Ground state of a quantum graph with one independent loop and six Dirichlet ends

The wires are AB, AC, BD, BE, CE, DF, FG, FH, GJ, HI, HK, JL, JM, KN, AO, CO, DO, EO, GO, KO of length 1. On each, the Hamiltonian is −d²/dx². At an end marked O, ψ = 0. At the vertices A to N, ψ is continuous and its outgoing slopes add up to zero. Bound the lowest level λ₁.

Bounds are rounded outwards (lower ones down, upper ones up), and the tabulated energies are rounded up. Gaps come from the printed bounds.

The total length is 20, and cutting GJ, HI, JL, JM or KN would isolate a part from O, so rearrangement onto an interval with one free end gives λ₁ ≥ π²/1600 ≥ 0.00616.

The torsion function w solves −w″ = 1. Its vertex values, named after the vertices, obey Σ(own − neighbour's)/ℓ = Σℓ/2, summed over a vertex's wires, of lengths ℓ:

6A − 2B − 2C = 3
−2A + 6B − 2D − 2E = 3
−2A + 6C − 2E = 3
−2B + 6D − 2F = 3
−2B − 2C + 6E = 3
−2D + 6F − 2G − 2H = 3
−2F + 6G − 2J = 3
−2F + 6H − 2I − 2K = 3
−2H + 2I = 1
−2G + 6J − 2L − 2M = 3
−2H + 6K − 2N = 3
−2J + 2L = 1
−2J + 2M = 1
−2K + 2N = 1

So (A, B, C, D, E, F, G, H, I, J, K, L, M, N) = (345, 477, 312, 495, 345, 762, 709, 836, 918, 1119, 582, 1201, 1201, 664)/164.

wire | ℓ | w, with x from the first end | maximum | ∫w | ∫w²
AB | 1 | 345/164 + 107x/82 − x²/2 | 2.909 at B | 2.589 | 6.761
AC | 1 | 345/164 + 49x/164 − x²/2 | 2.148 at x = 49/164 | 2.086 | 4.358
BD | 1 | 477/164 + 25x/41 − x²/2 | 3.094 at x = 25/41 | 3.047 | 9.285
BE | 1 | 477/164 − 25x/82 − x²/2 | 2.909 at B | 2.589 | 6.761
CE | 1 | 78/41 + 115x/164 − x²/2 | 2.148 at x = 115/164 | 2.086 | 4.358
DF | 1 | 495/164 + 349x/164 − x²/2 | 4.646 at F | 3.916 | 15.555
FG | 1 | 381/82 + 29x/164 − x²/2 | 4.662 at x = 29/164 | 4.568 | 20.878
FH | 1 | 381/82 + 39x/41 − x²/2 | 5.099 at x = 39/41 | 4.955 | 24.573
GJ | 1 | 709/164 + 3x − x²/2 | 6.823 at J | 5.657 | 32.518
HI | 1 | 209/41 + x − x²/2 | 5.598 at I | 5.431 | 29.517
HK | 1 | 209/41 − 43x/41 − x²/2 | 209/41 at H | 4.407 | 19.619
JL | 1 | 1119/164 + x − x²/2 | 7.323 at L | 7.157 | 51.238
JM | 1 | 1119/164 + x − x²/2 | 7.323 at M | 7.157 | 51.238
KN | 1 | 291/82 + x − x²/2 | 166/41 at N | 3.882 | 15.093
AO | 1 | 345/164 − 263x/164 − x²/2 | 2.104 at A | 1.135 | 1.659
CO | 1 | 78/41 − 115x/82 − x²/2 | 78/41 at C | 1.035 | 1.373
DO | 1 | 495/164 − 413x/164 − x²/2 | 3.018 at D | 1.592 | 3.297
EO | 1 | 345/164 − 263x/164 − x²/2 | 2.104 at E | 1.135 | 1.659
GO | 1 | 709/164 − 627x/164 − x²/2 | 4.323 at G | 2.245 | 6.599
KO | 1 | 291/82 − 125x/41 − x²/2 | 3.549 at K | 1.858 | 4.502

For a positive function, the least value of −w″/w is a lower bound (Barta), so λ₁ ≥ 1/max w ≥ 0.1365. As a trial state, w gives λ₁ ≤ ∫w/∫w² ≈ 68.53/310.8, at most 0.2205.

Grounding one more vertex (ψ = 0 there) gives a lowest level of at most λ₂. The new torsion function peaks at 7.205 for A, 7 for B, 29/4 for C, 13/2 for D, 7.205 for E, 5 for F, 4.111 for G, 6.113 for H, 20/3 for I, 4.653 for J, 6.770 for K, 4.963 for L, 4.963 for M and 7.054 for N. With G grounded it has A = 426/221, B = 552/221, C = 789/442, D = 945/442, E = 426/221, F = 534/221, H = 798/221, I = 1817/442, J = 5/2, K = 620/221, L = 3, M = 3, N = 1461/442 and peaks at I, so Barta gives λ₂ ≥ 0.243.

With more digits, the energy of w is 68.5264/310.837 ≈ 0.22046, and its variance is 20/310.837 − 0.22046² ≈ 0.01574. Temple's bound is 0.22046 − 0.01574/(0.243 − 0.22046), which leaves nothing. Each further step solves −v″ = w and replaces w by v. The table gives its energy and variance, and Temple's bound both with λ₂ ≥ 0.243 and with λ₂ ≥ 0.351, which an exact count of levels proves.

step | upper | variance | lower, with 0.243 | with 0.351 | smaller gap/upper | time so far
1 | 0.2205 | 0.01574 | no bound | 0.0998 | 55% | <1 ms
2 | 0.19432 | 0.001485 | 0.1638 | 0.1848 | 4.9% | 4 ms
3 | 0.18943 | 0.000292 | 0.1839 | 0.1876 | 0.97% | 6 ms
4 | 0.188314 | 6.95×10⁻⁵ | 0.18704 | 0.18788 | 0.23% | 10 ms

With the bound on λ₂ at 1.86 times the last energy, this converges slowly. On a wire of length ℓ, a solution of energy k² is fixed by its end values, which allows an exact count. The number of levels below k² is Σ⌊kℓ/π⌋ plus the number of negative Gaussian pivots of the vertex matrix with diagonal Σ cot kℓ and off-diagonals −1/sin kℓ.

Here every kℓ is below π, so only the pivots count.

k | pivots, A to N | count
0.4334 | 6.48, 5.61, 5.47, 5.45, 3.82, 5.37, 5.43, 5.22, 1.08, 5.36, 4.27, 1.09, 0.053, 0.0096 | 0
0.4335 | 6.48, 5.61, 5.47, 5.45, 3.82, 5.37, 5.43, 5.22, 1.07, 5.35, 4.27, 1.09, 0.053, −0.00048 | 1

The count alone gives 0.187835 ≤ λ₁ ≤ 0.187923. The iteration's best lower bound is sharper, so in all 0.18788 ≤ λ₁ ≤ 0.187923.